Young-diagram inequalities for an SU(5) strip with three sites, two triangles and one square per cell

For each n ∈ ℤ, the sites aₙ, bₙ and cₙ have five states (colours), P swaps two sites, and

H = Σₙ [P(aₙ, bₙ) + P(aₙ, cₙ) + P(cₙ, aₙ₊₁) + P(aₙ, aₙ₊₁) + P(bₙ, bₙ₊₁) + 2 P(cₙ, cₙ₊₁)].

Bound the ground-state energy per cell, e, in exact rationals.

Bounds are rounded outwards (lower ones down, upper ones up), but values after ≈ are rounded to the nearest. The gap and percentages come from the printed bounds.

Averaged over n, let x = ⟨P(aₙ, bₙ)⟩, y = ⟨P(aₙ, cₙ) + P(cₙ, aₙ₊₁)⟩/2, z = ⟨P(aₙ, aₙ₊₁)⟩, u = ⟨P(bₙ, bₙ₊₁)⟩ and v = ⟨P(cₙ, cₙ₊₁)⟩, so that e = x + 2y + z + u + 2v. A block here is two groups of sites, with one coupling inside each and one between them. The sum P(A) of all swaps in a group equals Σ(column − row) over the boxes of its Young diagram, which has at most five rows and is written by row lengths. The swaps across are P(A; B) = P(A ∪ B) − P(A) − P(B), and α⊗β → γ gives the diagrams of A, B and A ∪ B. A block's lowest level, averaged over its images under the lattice's symmetries, is a linear inequality on the means, and a linear program combines these.

Single bonds give x ≥ −1, y ≥ −1, z ≥ −1, u ≥ −1 and v ≥ −1, so e ≥ −1 − 2 − 1 − 1 − 2 = −7. Such blocks of three, four or five gain nothing in x, y, z, u and v alone.

Blocks of up to six sites:
- P(a₁, c₁, b₂, c₂, a₃; a₂) is least for [2111]⊗[1] → [21111], at −9 + 5 = −4, so x + 2y + 2z ≥ −4 (the last optimum had −5).
- 2P(a₁, a₂; c₁) − P(a₁, a₂) is least for [11]⊗[1] → [111], at 2(−3 + 1) − (−1) = −3, tied with [2]⊗[1] → [21], so 4y − z ≥ −3.
Then e = (2/5)x + (3/5)(x + 2y + 2z) + (1/5)(4y − z) + u + 2v ≥ −2/5 − 12/5 − 3/5 − 1 − 2 = −32/5 = −6.4. An optimal point is x = −1, y = −9/10, z = −3/5, u = −1, v = −1.

Bring in the uncoupled p = ⟨P(bₙ, cₙ) + P(cₙ, bₙ₊₁)⟩/2, which must cancel in the end:
- 2P(b₁, c₁; a₁) − P(b₁, c₁) is least for [11]⊗[1] → [111], at 2(−3 + 1) − (−1) = −3, tied with [2]⊗[1] → [21], so 2x + 2y − p ≥ −3.
- P(c₁, a₂, b₂, a₃, c₃; c₂) is least for [2111]⊗[1] → [21111], at −9 + 5 = −4, so 2y + 2v + p ≥ −4.
Then e = (1/2)(x + 2y + 2z) + (1/4)(2x + 2y − p) + (1/4)(2y + 2v + p) + u + (3/2)v ≥ −2 − 3/4 − 1 − 1 − 3/2 = −25/4 = −6.25. An optimal point is x = −1, y = −3/4, z = −3/4, u = −1, v = −1, p = −1/2.

Bring in the uncoupled q = ⟨P(aₙ, cₙ₊₁) + P(cₙ, aₙ₊₂)⟩/2, which must cancel in the end:
- P(c₁, b₂, a₃, c₃; a₂, c₂) − P(a₂, c₂) is least for [1111]⊗[2] → [21111], at (−9 + 6 − 1) − 1 = −5, tied with [211]⊗[11] → [21111], [211]⊗[2] → [2211] and [22]⊗[2] → [222], so x + y + z + 2v + p + q ≥ −5.
- 3P(c₁, b₂, c₂; a₂) − P(c₁, b₂, c₂) is least for [111]⊗[1] → [1111], at 3(−6 + 3) − (−3) = −6, tied with [21]⊗[1] → [211] and [3]⊗[1] → [31], so 3x + 6y − v − 2p ≥ −6.
- 2P(c₁, a₃; c₂) − P(c₁, a₃) is least for [11]⊗[1] → [111], at 2(−3 + 1) − (−1) = −3, tied with [2]⊗[1] → [21], so 2y + 2v − q ≥ −3.
Then e = (7/18)(x + 2y + 2z) + (2/9)(x + y + z + 2v + p + q) + (1/18)(3x + 6y − v − 2p) + (1/9)(2x + 2y − p) + (2/9)(2y + 2v − q) + u + (7/6)v ≥ −14/9 − 10/9 − 1/3 − 1/3 − 2/3 − 1 − 7/6 = −37/6 ≈ −6.1667. An optimal point is x = −2/3, y = −5/6, z = −5/6, u = −1, v = −1, p = 0, q = −2/3.

All two-group blocks of up to six among seven consecutive sites (ordered a₁, b₁, c₁, a₂, …), with 13 unknowns, give e ≥ −55/9 ≈ −6.1111 from 11 inequalities, a separate certificate that is not printed. The uncoupled p and q were picked with hindsight, by trying subsets of the means in this program's certificate.

From above, take products of antisymmetrized blocks. A swap is −1 inside one, and between blocks its mean is the chance of equal colours. Periods of 1, 2, 3 and 4 cells were searched.
- Single sites, repeated every two cells: give colour 1 to a₁, b₂, colour 2 to b₁, c₁, colour 3 to a₂ and colour 4 to c₂. Then x = 0, y = 0, z = 0, u = 0 and v = 0, so e ≤ 0.
- Pairs, repeated every four cells: antisymmetrize a₁a₂ in colours {1, 2}, b₁b₂ in colours {3, 4}, c₁c₂ in colours {3, 4}, a₃a₄ in colours {3, 5}, b₃b₄ in colours {1, 2} and c₃c₄ in colours {1, 2}. Then x = 0, y = (6×0 + 1/4 + 1/2)/8 = 3/32, z = (−2×1 + 2×0)/4 = −1/2, u = (−2×1 + 2×0)/4 = −1/2 and v = (−2×1 + 2×0)/4 = −1/2, so e ≤ −29/16 = −1.8125.
- Up to five sites, repeated every four cells: antisymmetrize a₁b₁c₁a₂b₂ in a singlet, c₂a₃c₃a₄c₄ in a singlet and b₃b₄ in colours {1, 2}. Then x = (−2×1 + 2×1/5)/4 = −2/5, y = (−6×1 + 2×1/5)/8 = −7/10, z = (−2×1 + 2×1/5)/4 = −2/5, u = (−2×1 + 2×1/5)/4 = −2/5 and v = (2×1/5 − 2×1)/4 = −2/5, so e ≤ −17/5 = −3.4.

Numerically, weighted clusters of 7 sites certify e ≥ −5.960 (0.2 s for the best cluster tried), and a matrix-product state of bond dimension 32 certifies e ≤ −3.825 (32 s). The gap between the rational bounds −55/9 (from all two-group blocks) and −17/5 is 2.71, about 52% of the best upper bound's depth below the infinite-temperature energy of 1.4.

The matrix-product state has x = −0.597, y = −0.687, z = −0.342, u = −0.448, v = −0.532, p = −0.015 and q = −0.0003 (uncertified).